A donor in a prolate valley and a magnetic field

The masses along x, y and z are 1, 1 and 2. In effective atomic units H = ½(p_x + A_x)² + ½(p_y + A_y)² + 0.25p_z² − 1/r, with A = 0.25(−y, x, 0) for a field B = 0.5. Enclose E, the lowest level with L_z = m = −2 and even parity under z → −z, in the 3D continuum.

Bounds are rounded outwards (lower ones down, upper ones up), and each ε up to which W ≥ 0 is proved is rounded down. Gaps and percentages come from the printed numbers.

Without the attraction the spectrum starts at E₀ = 0.25, the lowest Landau level.

Lowering every inverse mass to 0.5 and dropping the harmonic term leaves a Coulomb level with n = 3, so E ≥ −1/(2·0.5·3²) − 0.5 ≥ −0.6112. The kinetic energy contains 0.25(p_x² + p_y² + p_z²) and 0.25(p_x² + p_y²). Each can take part of the charge, as a Coulomb problem in 3 and 2 dimensions with n ≥ 3 and 5/2. Shares in the ratio 4.5 : 3.125 give E ≥ −1/15.25 − 0.5 ≥ −0.5656. From above, the trial function r² e^(−λr) with nℓ = 3d has ⟨H⟩ = (13/28)λ² − (1/3)λ − 0.5 + 0.375/λ², and λ = 1.1 gives E ≤ 0.0051.

To prove E ≥ ε, show that H − ε has no negative eigenvalue. For a share t of the kinetic energy, write H − ε = [t(p² + λ²)/2 − 1/r] + W. The bracket is diagonal in the Sturmians, which are Coulomb functions with the common exponent λ and ⟨1/r⟩ = 1. Its entries are tλn − 1, with n = radial nodes + ℓ + 1, so only the first few are negative. W is a sum of squares ‖Xψ‖². Projecting each Xψ on a few Sturmians can only lower it, and leaves a finite matrix (Bazley–Fox).

Take t = 0.5, λ = 0.33 and ε = −0.1523, so that W = 0.25|p_x − ip_y − 0.25i(x − iy)|² + 0.015625(x² + y²) + 0.000075 in this sector, where |X|² means X†X. Drop the last term, which is positive. Let c₁ to c₈ be ψ's coefficients on (nℓ) = 3d, 4d, 5d, 5g, 6d, 6g, 7d, 7g. The bracket is nonnegative on all others, and on these it gives
  −0.505c₁² − 0.34c₂² − 0.175c₃² − 0.175c₄² − 0.01c₅² − 0.01c₆² + 0.155c₇² + 0.155c₈².
Projected on n ≤ 5, the term in |p_x − ip_y − 0.25i(x − iy)|² adds
  12.450(c₁ − 1.4226c₂ + 0.84934c₃ − 0.39279c₄ − 0.20637c₅ + 0.13261c₆ + 0.012197c₇ − 0.0071071c₈)²
  + 17.435(c₂ − 1.8256c₃ + 0.17692c₄ + 1.1702c₅ − 0.43215c₆ − 0.25302c₇ + 0.14743c₈)².
The term in x² + y² adds
  15.652(c₁ − (√6/2)c₂ + (√21/7)c₃ − (5√7/42)c₄ − (√14/28)c₅ + (√70/84)c₆)²
  + 23.479(c₂ − (3√14/7)c₃ + (5√42/189)c₄ + (3√21/14)c₅ − 0.35241c₆ − (√21/21)c₇ + 0.12715c₈)²
  + 13.565(c₃ − (31√6/52)c₅ + (3√6/13)c₇)²
  + 15.701(c₄ − (7√10/26)c₆ + (2√55/65)c₈)²
  + 3.1606(c₅ − (2/3)c₇)²
  + 10.117(c₆ − (√22/11)c₈)².
The sum has the diagonal 27.6, 89.2, 148, 20.2, 79.4, 28.0, 8.13, 3.57. Eliminating c₈ down to c₁ gives the pivots 3.57, 7.65, 2.55, 9.58, 4.48, 6.42, 4.49, 0.234. With no negative pivots, E ≥ −0.1523.

Now every square is projected on n ≤ N + 1. The upper bound is Rayleigh–Ritz's on n ≤ N, with its own λ, and both are checked in interval arithmetic.
N | functions | λ | t | lower | upper | gap/binding | seconds, given λ
3 | 1 | 1.4 | 0.16 | −0.0437 | 0.006 | 0.17 | 0.08
4 | 2 | 1.5 | 0.15 | −0.0369 | −0.024 | 0.045 | 0.1
5 | 4 | 1.3 | 0.17 | −0.03548 | −0.0310 | 0.016 | 0.06
7 | 9 | 1.5 | 0.15 | −0.035065 | −0.03463 | 0.0015 | 0.07
9 | 16 | 1.5 | 0.15 | −0.0350331 | −0.034983 | 1.8e-4 | 0.05
12 | 30 | 2 | 0.1 | −0.03503055 | −0.03502963 | 3.2e-6 | 0.07
16 | 56 | 2.5 | 0.073 | −0.035030433 | −0.035030420 | 4.6e-8 | 0.07
The binding energy obeys 0.285030420 ≤ E₀ − E ≤ 0.285030433, and relative gaps use its lower end. The earlier lower bounds fall short of the best upper one by 202% (heaviest mass), 186% (split charge) and 41% (the worked projection).

At N = 9 and ε = −0.0350331, W = 0.425|p_x − ip_y − 0.25i(x − iy)|² + 0.0046875(x² + y²) + 0.175p_z² + 0.0037831. Without the term in |p_x − ip_y − 0.25i(x − iy)|², the bound is −0.15; without x² + y², the bound is −0.084; without p_z², the bound is −0.063.

Keeping only the lowest angular momenta (up to max ℓ + 1 in the projections), at N = 9 and the same λ, with t searched afresh:
max ℓ | its weight in ψ at N = 16 (uncertified) | lower | upper
2 | 0.9872 | −0.0364 | −0.0324
4 | 0.0121 | −0.035110 | −0.03473
6 | 6.6e-4 | −0.0350375 | −0.034965

At N = 9 and λ = 1.5, a small t leaves more Sturmians with tλn < 1, and a large t makes W ≥ 0 fail sooner:
t | 1/(tλ) | W ≥ 0 is proved up to ε = | lower
0.01 | 66.7 | 0.2312 | none found
0.04 | 16.7 | 0.1750 | none found
0.08 | 8.33 | 0.1000 | −0.035041
0.15 | 4.44 | −0.0313 | −0.0350331
0.29 | 2.30 | −0.2938 | −0.294

The best Ritz function's moments (uncertified), with the first trial's in brackets, are ⟨1/r⟩ ≈ 0.327 (0.367), ⟨x² + y²⟩ ≈ 10.1 (9.92), ⟨z²⟩ ≈ 2.40 (1.65), ⟨p_x² + p_y²⟩ ≈ 0.901 (1.04) and ⟨p_z²⟩ ≈ 0.108 (0.173).

Other levels, bounded the same way:
sector | level | lower | upper | level − E ≥ | ≤
m = 0, even in z | 1 | −0.57827 | −0.57818 | −0.54324 | −0.54314
m = 0, odd in z | 1 | −0.06551 | −0.06550 | −0.03048 | −0.03046
m = −1, even in z | 1 | −0.13362 | −0.13360 | −0.09859 | −0.09856

Varying B:
B | E₀ | binding at least | at most
0.15 | 0.075 | 0.17242 | 0.17243
0.35 | 0.175 | 0.24494 | 0.24495
0.5 | 0.25 | 0.28503 | 0.28504
0.7 | 0.35 | 0.32919 | 0.32920